Density-matrix bounds for H₂S⁺ as its S–H bonds stretch, (5e, 5o)

The model geometry is C2v, with these bond lengths in Å: each S–H 1.37. Angle: H1–S–H2 93°. From there S–H1 and S–H2 are set to r = 1.2, 1.37, 1.6, 2, 2.3, 2.7 and 3.4 Å, the pieces moving rigidly. At each point H is the Coulomb Hamiltonian of 5 electrons in the 5 natural orbitals of a ²B₁ CASSCF/def2-TZVP solution, with 6 inner orbitals (4 a₁, 1 b₁, 1 b₂) kept full. This finite model is defined by its integrals in double precision, and its lower bounds say nothing about the continuum.

Orbitals at 1.37 Å (C2v labels; main atomic weights):
1 (a₁): σ(S–H); S 3p 56%, H 1s 36%
2 (b₂): σ(S–H); S 3p 54%, H 1s 42%
3 (b₁): S 3pπ
4 (b₂): σ*(S–H); H 1s 55%, S 3p 41%
5 (a₁): σ*(S–H); H 1s 56%, S 3p 25%

E(r) is H's lowest doublet eigenvalue, in millihartree (mEh) from −398.362 hartree. The correlation energy will mean its depth below Φ, the high-spin determinant of these orbitals with most weight in that state. How do the lower bounds hold up along this path, and what do they prove about its shape?

Energy bounds are rounded outwards (lower ones down, upper ones up). The gaps and percentages that follow come from the printed numbers, and are rounded up where marked ≤.

⟨H⟩ is linear in the one- and two-electron density matrices (the moments), so its minimum under conditions that every state obeys is a lower bound, here certified in interval arithmetic. The minimizing moments are called the optimum. With annihilators a, occupations n = a†a and their total N, ⟨B†B⟩ ≥ 0 for any linear combination B of monomials aa (D), a†a† (Q) or a†a (G). For aaa (T1) or a†aa (T2), the three-electron terms cancel in ⟨B†B + BB†⟩ ≥ 0. With S_z = S = 1/2, the sum rules are ⟨X(N↑ − 3)⟩ = ⟨X(N↓ − 2)⟩ = ⟨XS₊⟩ = 0 for X = 1 or a†a.

Full CI gives the trial state Ψ (²B₁), which is numerically exact, so the gaps below are the lower bounds' own slack.
r | natural occupations | weight of Φ | correlation energy | E ≤
1.2 Å | 1.99 1.98 1.00 0.02 0.01 | 0.98 | 27.7 | −1.457
1.37 Å | 1.98 1.97 1.00 0.03 0.02 | 0.97 | 35.6 | −35.112
1.6 Å | 1.95 1.94 1.00 0.05 0.05 | 0.95 | 50.3 | −5.080
2 Å | 1.85 1.84 1.00 0.15 0.15 | 0.84 | 90.0 | 88.813
2.3 Å | 1.70 1.70 1.00 0.30 0.30 | 0.68 | 136 | 143.171
2.7 Å | 1.44 1.43 1.00 0.57 0.56 | 0.41 | 221 | 180.900
3.4 Å | 1.15 1.14 1.00 0.86 0.85 | 0.19 | 365 | 197.432
At 2.7 Å and 3.4 Å, Φ is a poor reference. It may lie well above the Hartree–Fock determinant, which would make the relative gaps there look smaller.

Lower bounds, with each gap as a share of the correlation energy:
r | DQ | DQG | DQG+T1 | DQG+T1+T2
1.2 Å | −16.45 (54%) | −2.374 (3.3%) | −1.468 (0.040%) | −1.458 (≤ 0.0037%)
1.37 Å | −59.2 (68%) | −36.150 (2.9%) | −35.136 (0.067%) | −35.114 (≤ 0.0057%)
1.6 Å | −43.5 (76%) | −6.499 (2.8%) | −5.149 (0.14%) | −5.091 (0.022%)
2 Å | 13.2 (84%) | 85.91 (3.2%) | 88.499 (0.35%) | 88.722 (0.10%)
2.3 Å | 32.9 (81%) | 138.44 (3.5%) | 142.517 (0.48%) | 142.974 (0.14%)
2.7 Å | 23.6 (71%) | 176.65 (1.9%) | 180.484 (0.19%) | 180.745 (0.070%)
3.4 Å | −20 (60%) | 196.577 (0.23%) | 197.415 (0.0047%) | 197.423 (0.0025%)
mean seconds | 0.02 | 0.05 | 0.08 | 0.3

Next is the DQG optimum, uncertified. An eigenvalue is the least value of a condition's mean square over B with coefficients of norm 1 (– if above −10⁻⁵).
r | DQG gap | largest difference from Ψ's occupations | T1 eigenvalue | T2 eigenvalue | gap closed by T1
1.2 Å | 0.917 | 0.0012 | −0.0010 | −0.0018 | 99%
1.37 Å | 1.038 | 0.0020 | −0.0018 | −0.0029 | 98%
1.6 Å | 1.419 | 0.0036 | −0.0036 | −0.0059 | 95%
2 Å | 2.903 | 0.010 | −0.013 | −0.020 | 89%
2.3 Å | 4.731 | 0.0060 | −0.026 | −0.036 | 86%
2.7 Å | 4.25 | 0.028 | −0.037 | −0.055 | 90%
3.4 Å | 0.855 | 0.031 | −0.056 | −0.090 | 98%

At 1.37 Å, Ψ has the leading weights |22100⟩ 0.973, |11111⟩ 0.010, |20120⟩ 0.0057 (digits are occupations of that point's natural orbitals, in order). The DQG optimum violates T1, for example on orbitals 1, 2 [σ(S–H)] and 5 [σ*(S–H)]. Take B₁ = a₅↑a₂↓a₂↑ and B₂ = a₅↑a₁↓a₁↑ (braces are anticommutators).
rounded mean of | Ψ | DQG
{B₁†, B₁} = n₂↑n₂↓n₅↑ + (1−n₂↑)(1−n₂↓)(1−n₅↑) = 1 − n₂↑ − n₂↓ − n₅↑ + n₂↑n₂↓ + n₂↑n₅↑ + n₂↓n₅↑ | 0.0110 | 0.0119
{B₂†, B₂} = n₁↑n₁↓n₅↑ + (1−n₁↑)(1−n₁↓)(1−n₅↑) | 0.0035 | 0.0022
{B₁†, B₂} = [n₅↑ + (1−n₅↑)]a†₂↑a†₂↓a₁↓a₁↑ = a†₂↑a†₂↓a₁↓a₁↑ | 0.0056 | 0.0067
In the last column the cross term's size exceeds the Cauchy–Schwarz limit √(0.0119×0.0022) = 0.0051. For B = B₁ − 2B₂, ⟨B†B + BB†⟩ = 0.0119 + 4×0.0022 − 4×0.0067 = −0.0061, against 0.0026 in Ψ. Alone, this 2×2 block gives E ≥ −36.093, closing 5.5% of the gap.

That optimum also violates T2, for example on orbitals 1, 2 [σ(S–H)] and 4, 5 [σ*(S–H)]. Take B₁ = a†₄↓a₅↑a₂↓ and B₂ = a†₅↓a₅↑a₁↓.
rounded mean of | Ψ | DQG
{B₁†, B₁} = n₂↓(1−n₄↓)n₅↑ + (1−n₂↓)n₄↓(1−n₅↑) = n₄↓ − n₂↓n₄↓ + n₂↓n₅↑ − n₄↓n₅↑ | 0.0114 | 0.0121
{B₂†, B₂} = n₁↓n₅↑(1−n₅↓) + (1−n₁↓)(1−n₅↑)n₅↓ | 0.0062 | 0.0038
{B₁†, B₂} = −[n₅↑ + (1−n₅↑)]a†₂↓a†₅↓a₄↓a₁↓ = −a†₂↓a†₅↓a₄↓a₁↓ | 0.0074 | 0.0076
In the last column the cross term's size exceeds the Cauchy–Schwarz limit √(0.0121×0.0038) = 0.0068. For B = B₁ − 2B₂, ⟨B†B + BB†⟩ = 0.0121 + 4×0.0038 − 4×0.0076 = −0.0031, against 0.0066 in Ψ. Alone, this 2×2 block gives E ≥ −36.143, closing 0.7% of the gap.

At 2.3 Å, where the DQG gap is largest in mEh, Ψ has the leading weights |22100⟩ 0.677, |11111⟩ 0.095, |20102⟩ 0.050. The DQG optimum violates T1, for example on orbitals 1, 2 [σ(S–H)] and 5 [σ*(S–H)]. Take B₁ = a₅↑a₁↓a₁↑ and B₂ = a₅↑a₂↓a₂↑.
rounded mean of | Ψ | DQG
{B₁†, B₁} = n₁↑n₁↓n₅↑ + (1−n₁↑)(1−n₁↓)(1−n₅↑) = 1 − n₁↑ − n₁↓ − n₅↑ + n₁↑n₁↓ + n₁↑n₅↑ + n₁↓n₅↑ | 0.135 | 0.140
{B₂†, B₂} = n₂↑n₂↓n₅↑ + (1−n₂↑)(1−n₂↓)(1−n₅↑) | 0.016 | −0.001
{B₁†, B₂} = [n₅↑ + (1−n₅↑)]a†₁↑a†₁↓a₂↓a₂↑ = a†₁↑a†₁↓a₂↓a₂↑ | 0.040 | 0.045
The last column's −0.001 for B₂ is already impossible, and the cross term makes it worse. For B = B₁ − 2B₂, ⟨B†B + BB†⟩ = 0.140 − 4×0.001 − 4×0.045 = −0.044, against 0.039 in Ψ. Alone, this 2×2 block gives E ≥ 138.71, closing 5.7% of the gap.

That optimum also violates T2, for example on orbitals 1, 2 [σ(S–H)] and 5 [σ*(S–H)]. Take B₁ = a†₂↓a₅↑a₁↑ and B₂ = a†₁↓a₅↑a₂↑.
rounded mean of | Ψ | DQG
{B₁†, B₁} = n₁↑(1−n₂↓)n₅↑ + (1−n₁↑)n₂↓(1−n₅↑) = n₂↓ − n₁↑n₂↓ + n₁↑n₅↑ − n₂↓n₅↑ | 0.140 | 0.148
{B₂†, B₂} = (1−n₁↓)n₂↑n₅↑ + n₁↓(1−n₂↑)(1−n₅↑) | 0.020 | 0.005
{B₁†, B₂} = −[n₅↑ + (1−n₅↑)]a†₁↑a†₁↓a₂↓a₂↑ = −a†₁↑a†₁↓a₂↓a₂↑ | −0.040 | −0.045
In the last column the cross term's size exceeds the Cauchy–Schwarz limit √(0.148×0.005) = 0.027. For B = B₁ + 3B₂, ⟨B†B + BB†⟩ = 0.148 + 9×0.005 − 6×0.045 = −0.077, against 0.080 in Ψ. Alone, this 2×2 block gives E ≥ 138.48, closing 0.8% of the gap.

At 3.4 Å, Ψ has the leading weights |22100⟩ 0.195, |11111⟩ 0.162, |20120⟩ 0.121. The DQG optimum violates T1, for example on orbitals 1, 2 [σ(S–H)] and 4, 5 [σ*(S–H)]. Take B₁ = a₅↓a₄↓a₂↑ and B₂ = a₅↓a₅↑a₁↓.
rounded mean of | Ψ | DQG
{B₁†, B₁} = n₂↑n₄↓n₅↓ + (1−n₂↑)(1−n₄↓)(1−n₅↓) = 1 − n₂↑ − n₄↓ − n₅↓ + n₂↑n₄↓ + n₂↑n₅↓ + n₄↓n₅↓ | 0.051 | 0.013
{B₂†, B₂} = n₁↓n₅↑n₅↓ + (1−n₁↓)(1−n₅↑)(1−n₅↓) | 0.000 | 0.009
{B₁†, B₂} = [n₅↓ + (1−n₅↓)]a†₂↑a†₄↓a₅↑a₁↓ = a†₂↑a†₄↓a₅↑a₁↓ | 0.002 | 0.045
For B = B₁ − B₂, the last column gives ⟨B†B + BB†⟩ = 0.013 + 0.009 − 2×0.045 = −0.068, against 0.047 in Ψ. Alone, this 2×2 block, the better of two tried, gives E ≥ 196.587, closing 1.2% of the gap.

One point's lower bound and another's upper bound enclose E(3.4 Å) − E(1.37 Å), which the trial energies put at 232.544.
conditions | at least | at most | width over that
DQG | 196.577 − (−35.112) = 231.689 | 197.432 − (−36.150) = 233.582 | 0.81%
DQG+T1 | 197.415 − (−35.112) = 232.527 | 197.432 − (−35.136) = 232.568 | 0.018%
DQG+T1+T2 | 197.423 − (−35.112) = 232.535 | 197.432 − (−35.114) = 232.546 | 0.0047%
DQG proves that 1.37 Å is the lowest of these points in this orbital space, whereas DQ cannot rule out 1.6 Å.